The 6gδ level of NH⁷⁺ at R = 6 bohr

An electron in ℝ³ has H = −½Δ − 7/r_A − 1/r_B in atomic units, with A and B fixed 6 apart. In ξ = (r_A+r_B)/6 and η = (r_B−r_A)/6, 6gδ has axial angular momentum m = 2, one node in ξ and 2 nodes in η. We enclose the 6gδ eigenvalue E.

Bounds are rounded outwards (lower ones down, upper ones up). Gaps and percentages come from the printed numbers, unless stated otherwise.

At R = 0 the level is the 6g state of charge 8, at −8/9. 4dδ, 5fδ and 6gδ never cross, so at large R they end at −49/32 (n = 4 on A), −49/50 (n = 5 on A) and −49/72 (n = 6 on A), 6gδ with parabolic numbers n₁ = 1, n₂ = 2.

With E = −(1/18)p², 2r_Ar_B(H−E) splits into
X = −∂(ξ²−1)∂ + 4/(ξ²−1) + p²(ξ²−1) − 48ξ on ξ > 1 and Y = −∂(1−η²)∂ + 4/(1−η²) + p²(1−η²) − 36η on |η| < 1.
Let α be X's second eigenvalue, and β Y's third. Both grow with p, and they cancel at the p of 6gδ. So any p and λ with α ≥ λ ≥ −β prove E ≥ −(1/18)p², and the reverse inequalities prove the reverse.

For a lower bound take p = 3.9 and λ = −29.4, and put ν = 48/2p = 80/13 and x = 7.8(ξ−1). Expand in Laguerre functions, f = x e^(−x/2) Σ cₖLₖ⁽²⁾(x), whose squared norms go as the binomials C(k+2,2). X is the diagonal 15.6(k+3/2) − ν(ν−1) − 48, plus D†D with D = x d/dx + x/2 − 67/13, minus 15.6/(x+15.6). D†D is a sum of squares that link neighbouring k. The last term is −1 plus more squares, since f²x/(x+15.6) is the minimum of (f−d)² + xd²/15.6 over a second series d with coefficients dₖ. Dropping the squares that reach k ≥ 4 can only lower X + 29.4. It leaves a diagonal tail ≥ 34.4 and this form, exact in the proof and rounded here:
−27.92c₀² − 36.95c₁² + 19.70c₂² + 188.8c₃² + (4.154c₀ + 3c₁)² + 3(3.154c₁ + 4c₂)² + 6(2.154c₂ + 5c₃)² + (c₀ − d₀)² + 3(c₁ − d₁)² + 6(c₂ − d₂)² + 10(c₃ − d₃)² + 0.1923(d₀ − d₁)² + 0.7692(d₁ − d₂)² + 1.923(d₂ − d₃)².
Gaussian elimination, here and below on the exact form, gives the pivots 1.19 (d₀), −10.5 (c₀), 3.93 (d₁), 17.1 (c₁), 8.52 (d₂), 15.2 (c₂), 11.4 (d₃), 72.0 (c₃). Each negative one counts an eigenvalue under λ, and with one negative pivot, α ≥ −29.4.

On series Σ (2l+1)uₗPₗ⁽²⁾(η) of associated Legendre functions, Y − 29.4 has the form Σ C(l+2,4)[(2l+1)(l²+l−65.4)uₗ² + 36(l+3)(uₗ−uₗ₊₁)² + 15.21(l+3)(l+4)(uₗ−uₗ₊₂)²/(2l+3)]. Dropping the squares that reach l ≥ 10 leaves a tail ≥ 44.6 and this symmetric 8×8 band matrix:
l | diagonal | to l+1 | to l+2 | pivot
2 | −51.81 | −180 | −65.19 | −51.8
3 | −254.1 | −1080 | −354.9 | 371
4 | −42.32 | −3780 | −1161 | −1923
5 | 3534 | −10080 | −2948 | 14180
6 | 19016 | −22680 | −6388 | 15955
7 | 65623 | −45360 | −12401 | 28309
8 | 158470 | −83160 | – | 48865
9 | 249803 | – | – | 8870
With 2 negative pivots, β ≥ 29.4 and E ≥ −(1/18)(3.9)² ≥ −0.845.

For an upper bound keep every square, but set the coefficients with k ≥ 4 or l ≥ 10 to zero, which can only raise α and β. At p = 3.86, λ = −30 and ν = 1200/193, X + 30 gives
−28.28c₀² − 38.52c₁² + 15.59c₂² + 180.4c₃² + (4.218c₀ + 3c₁)² + 3(3.218c₁ + 4c₂)² + 6(2.218c₂ + 5c₃)² + 10(1.218c₃)² + (c₀ − d₀)² + 3(c₁ − d₁)² + 6(c₂ − d₂)² + 10(c₃ − d₃)² + 0.1943(d₀ − d₁)² + 0.7772(d₁ − d₂)² + 1.943(d₂ − d₃)² + 3.886d₃²,
with pivots 1.19 (d₀), −10.3 (c₀), 3.94 (d₁), 17.4 (c₁), 8.54 (d₂), 11.1 (c₂), 15.3 (d₃), −43.6 (c₃), so α < −30. Y − 30 gives Σ C(l+2,4)[(2l+1)(l²+l−66)uₗ² + 36(l+3)(uₗ−uₗ₊₁)² + 14.8996(l+3)(l+4)(uₗ−uₗ₊₂)²/(2l+3)]:
l | diagonal | to l+1 | to l+2 | pivot
2 | −56.14 | −180 | −63.86 | −56.1
3 | −282.3 | −1080 | −347.7 | 295
4 | −148.4 | −3780 | −1138 | −2675
5 | 3236 | −10080 | −2888 | 11483
6 | 18316 | −22680 | −6258 | 13180
7 | 64176 | −45360 | −12148 | 17159
8 | 177936 | −83160 | – | −14963
9 | 424873 | – | – | 1.44×10⁶
With 3 negative pivots, β < 30 and E < −0.827.

Keeping N Laguerre and L Legendre terms, and tuning p, gives these bounds on E. The spreads are the distances between the two bounds on α, and on β, at the true p.
N | L | α spread | β spread | lower | upper | gap/(−E) | time
0 | 0 | – | – | −2.93 | none | – | 5 ms
3 | 4 | 1 | 29 | −1.30 | −0.70 | 72% | 9 ms
3 | 6 | 1 | 6 | −0.936 | −0.806 | 16% | 8 ms
4 | 8 | 0.02 | 0.5 | −0.8426 | −0.8338 | 1.1% | 9 ms
4 | 10 | 0.02 | 0.004 | −0.83495 | −0.83455 | 0.048% | 8 ms
5 | 12 | 5×10⁻⁶ | 2×10⁻⁵ | −0.83467788 | −0.83467753 | 4.2×10⁻⁵% | 9 ms
6 | 14 | 1×10⁻⁸ | 2×10⁻⁸ | −0.83467758019 | −0.83467757956 | 7.5×10⁻⁸% | 10 ms
The first row, with no squares, solves 10p + 24/p − 576/p² = 65. With long cuts but one whole group of squares omitted, the bound is −1.69 without 36(1−η) (102% too low), −1.13 without p²(1−η²) (35% too low), −1.02 without D†D (22% too low) and −0.8389 without the differences of the dₖ (0.51% too low).

Uncertified, the eigenfunctions of X and Y for 6gδ have ⟨ξ⟩ = 1.780, ⟨ξ²⟩ = 3.527, ⟨η⟩ = 0.190 and ⟨η²⟩ = 0.247. So ⟨1/r_A⟩ = (1/3)(1.780 + 0.190)/(3.527 − 0.247) = 0.200, ⟨1/r_B⟩ = (1/3)(1.780 − 0.190)/(3.527 − 0.247) = 0.162. Their unrounded values give ⟨−½Δ⟩ = 0.729 and, by the virial theorem, dE/dR = 0.018.

Changing B's charge at R = 6, cuts that reach a gap of 0.01% before rounding give:
Z_B | p | N | L | E
0 | 3.5 | 5 | 11 | [−0.68057, −0.68055]
0.25 | 3.6 | 5 | 11 | [−0.71777, −0.71775]
0.5 | 3.7 | 5 | 11 | [−0.75582, −0.75581]
0.75 | 3.8 | 5 | 11 | [−0.79478, −0.79476]
1 | 3.9 | 5 | 10 | [−0.83475, −0.83467]
1.25 | 4.0 | 5 | 10 | [−0.87568, −0.87560]
1.5 | 4.1 | 5 | 10 | [−0.91770, −0.91762]